Moment hierarchy for the spin-1/2 XY model on the bilayer dice lattice, J = (1, 1, 1)

Spins 1/2 with Pauli matrices X, Y, Z sit on the infinite bilayer dice lattice. Its 2D cell has six sites (A1, A2, B1 to B4), and B2(1,0) is B2 shifted by (1,0) cells. Each cell's 15 bonds form three symmetry classes:
class 1, J₁ = 1: A1–B2, A1–B2(1,0), A1–B2(0,1), A1–B3, A1–B3(−1,0), A1–B3(0,−1), A2–B1, A2–B1(1,0), A2–B1(0,1), A2–B4, A2–B4(−1,0), A2–B4(0,−1) (in a layer, making separate nets)
class 2, J₂ = 1: B1–B2, B3–B4 (rungs, making dimers)
class 3, J₃ = 1: A1–A2 (rungs, making dimers)
H = Σ J (XᵢXⱼ + YᵢYⱼ) counts each bond once. Bound the ground-state energy per site, e.

Bounds and proved ranges are rounded outwards (lower ends down, upper ends up). Gaps and percentages come from the printed numbers.

Let t₁, t₂, t₃ be the means of ⟨XX + YY⟩ over each class. Then e = 2t₁ + (1/3)t₂ + (1/6)t₃. Averaged over spin rotations about z, a bond has ⟨XX⟩ = ⟨YY⟩ = t/2. Squares give a first bound. Products are symmetrized, so that anticommuting strings cancel, and a string outside H is bounded by ±1.
Call A1 site 0 and B2, B3, B2(1,0), B2(0,1), B3(−1,0), B3(0,−1), A2 sites 1 to 7, with T₁ = X₀X₁+X₀X₂+X₀X₃+X₀X₄+X₀X₅+X₀X₆+Y₀Y₁+Y₀Y₂+Y₀Y₃+Y₀Y₄+Y₀Y₅+Y₀Y₆ and T₂ = X₀X₇+Y₀Y₇. For V = 10.1 + T₁ + 0.7 T₂,
  0 ≤ V² = 102.01 + 20.2 T₁ + 14.14 T₂ + T₁² + 1.4 T₁T₂ + 0.49 T₂².
On average T₁ = 6t₁, T₂ = t₃, T₁² ≤ 84, T₁T₂ ≤ 12 and T₂² ≤ 4, so 121.2 t₁ + 14.14 t₃ ≥ −204.77.
Call B1 site 0 and A2, A2(−1,0), A2(0,−1), B2 sites 1 to 4, with T₁ = X₀X₁+X₀X₂+X₀X₃+Y₀Y₁+Y₀Y₂+Y₀Y₃ and T₂ = X₀X₄+Y₀Y₄. For V = 4.3 + 0.6 T₁ + T₂,
  0 ≤ V² = 18.49 + 5.16 T₁ + 8.6 T₂ + 0.36 T₁² + 1.2 T₁T₂ + T₂².
On average T₁ = 3t₁, T₂ = t₂, T₁² ≤ 24, T₁T₂ ≤ 6 and T₂² ≤ 4, so 15.48 t₁ + 8.6 t₂ ≥ −38.33.
Multiplying by 0.01155 and 0.03876 and adding gives e ≥ −3.85077 + R, with the remainder R = 0.00014 t₁ − 0.000003 t₂ + 0.00335 t₃ (rounded away from zero). Since t₁ ≥ −2, t₂ ≤ 2 and t₃ ≥ −2, R ≥ −0.00699. So e ≥ −3.8578.

Any state bounds e from above. These repeat a unit along the given cell vectors, perhaps with commuting or disjoint gates on top, so that interval arithmetic can evaluate them on the infinite lattice.
optimized unit | repeated by | e ≤
six unentangled spins | (1,0) (0,1) | −2.5 + 10⁻⁶
six spins with 15 commuting gates exp(−iθSᶻSᶻ), one a bond, in local axes | (1,0) (0,1) | −2.6410
one 16-site and one 2-site cluster | (1,1) (1,−2) | −2.6025
one 16-site and one 8-site cluster joined by five 4-site and one 3-site gate | (2,−2) (1,1) | −2.6455

The matrix ⟨P†Q⟩ over any list of operators is positive semidefinite in every state. A ground state averaged over symmetries keeps its energy, so entries can be equated under translations and 24 point operations, and many vanish or coincide by spin symmetries and time reversal. Optimizing over the remaining entries, or moments, is a semidefinite program, whose dual certificate is verified in interval arithmetic. Lists are centred on A1 and B1, with 1 included, and reach is the sum of an operator's sites' distances from the centre, in bonds. For example, with A1, B2, A2, B3 as sites 0 to 3, the matrix's real part includes
P \ Q | X₀ | X₁ | X₂ | iZ₀Y₂ | iZ₀Y₃
X₀ | 1 | (1/2)t₁ | (1/2)t₃ | (1/2)t₃ | (1/2)t₁
X₁ | (1/2)t₁ | 1 | ⟨X₁X₂⟩ | 0 | 0
X₂ | (1/2)t₃ | ⟨X₁X₂⟩ | 1 | −⟨Z₀Z₂⟩ | 0
iZ₀Y₂ | (1/2)t₃ | 0 | −⟨Z₀Z₂⟩ | 1 | ⟨X₁X₂⟩
iZ₀Y₃ | (1/2)t₁ | 0 | 0 | ⟨X₁X₂⟩ | 1

rung | operators added (how many at each centre) | moments | e ≥ | relative gap to −2.6455 | uncertified t₁, t₂, t₃ | seconds
1 | X, Y, Z to reach 1 (24+15); H's own bond strings to reach 1 (14+8) | 16 | −3.5356 | 34% | −1.41, −1.41, −1.41 | <0.1
2 | X, Y, Z to reach 3 (132+123) | 84 | −3.5356 | 34% | −1.41, −1.41, −1.41 | 0.1
3 | other Pauli strings on bonds to reach 1 (49+28) | 84 | −2.7758 | 4.9% | −1.10, −1.21, −1.04 | 0.2
4 | products of spins two steps apart to reach 2 (297+189) | 530 | −2.7180 | 2.7% | −1.07, −1.20, −1.02 | 1
5 | three-spin products to reach 2 (567+162) | 1276 | −2.7173 | 2.7% | −1.07, −1.19, −1.02 | 6
6 | X, Y, Z to reach 4 (222+222); H's own bond strings to reach 3 (62+50); other Pauli strings on bonds to reach 3 (217+175); three-spin products to reach 3 (1215+729) | 3853 | −2.6976 | 2.0% | −1.07, −1.17, −1.03 | 53
Three-spin products live on connected triples.

Starting from rung 5's −2.7173, each group of operators is either dropped or extended by one shell, and the extensions' gains were used to choose rung 6:
operators | e ≥ if dropped | next reach (how many) | moments | e ≥ if extended
X, Y, Z | −2.7396 | 4 (222+222) | 2343 | −2.7080
H's own bond strings | −2.7173 | 3 (62+50) | 1418 | −2.7171
other Pauli strings on bonds | −2.7223 | 3 (217+175) | 1660 | −2.7097
products of spins two steps apart | −2.7709 | not run | – | –
three-spin products | −2.7180 | 3 (1215+729) | 2552 | −2.7077
Dropping products of spins two steps apart costs most, 0.0536 or 75% of that rung's gap. Of the extensions that were run, that of three-spin products gains most, 0.0096 or 13% of that rung's gap. Adding other Pauli strings on bonds gained 0.7598 at first, but only 0.005 of that is lost by dropping them now.

Rung 6 raises the −3.8578 worked out above to −2.6976, with a separate certificate that isn't printed. So −2.6976 ≤ e ≤ −2.6455, which is 0.1455 to 0.1976 below the unentangled state's −2.5. Quantum Monte Carlo on 864 sites at temperature 1/10 gives an uncertified −2.6650 ± 0.0009, 63% of the way from the lower bound to the upper. Minimizing and maximizing a mean under rung 5 and e ≤ −2.6455 bounds it too.
symmetry-averaged mean | rung 6, uncertified | best trial state | proved range
t₁ | −1.068 | −1.048 | −1.104 to −0.982
t₂ | −1.172 | −1.133 | −1.445 to −0.878
t₃ | −1.029 | −1.028 | −1.310 to −0.674
XX on A1–B1 (2 steps) | 0.482 | not run | 0.380 to 0.526
XX on A1–A1(1,0) (2 steps) | 0.471 | not run | 0.360 to 0.531
XX on A1–B2(1,1) (3 steps) | −0.469 | not run | −0.551 to −0.325
XX on A1–A2(1,0) (3 steps) | −0.463 | not run | not run
XX on A1–B1(1,1) (4 steps) | 0.469 | not run | not run

At other values of J₃, rung 5 and a state with commuting gates, its repeating unit and angles chosen afresh for each row, give these bounds, beside the rung's uncertified means:
J₃ | e ≥ | e ≤ | relative gap | t₁ | t₂ | t₃ | XX on A1–B1
0.25 | −2.5945 | −2.5190 | 3.0% | −1.08 | −1.18 | −0.94 | 0.47
0.5 | −2.6342 | −2.5587 | 3.0% | −1.08 | −1.18 | −0.97 | 0.48
0.75 | −2.6751 | −2.5994 | 2.9% | −1.08 | −1.19 | −1.00 | 0.48
1.25 | −2.7605 | −2.6837 | 2.9% | −1.07 | −1.20 | −1.05 | 0.48
1.5 | −2.8049 | −2.7272 | 2.8% | −1.07 | −1.21 | −1.08 | 0.48
2 | −2.8968 | −2.8171 | 2.8% | −1.06 | −1.22 | −1.13 | 0.48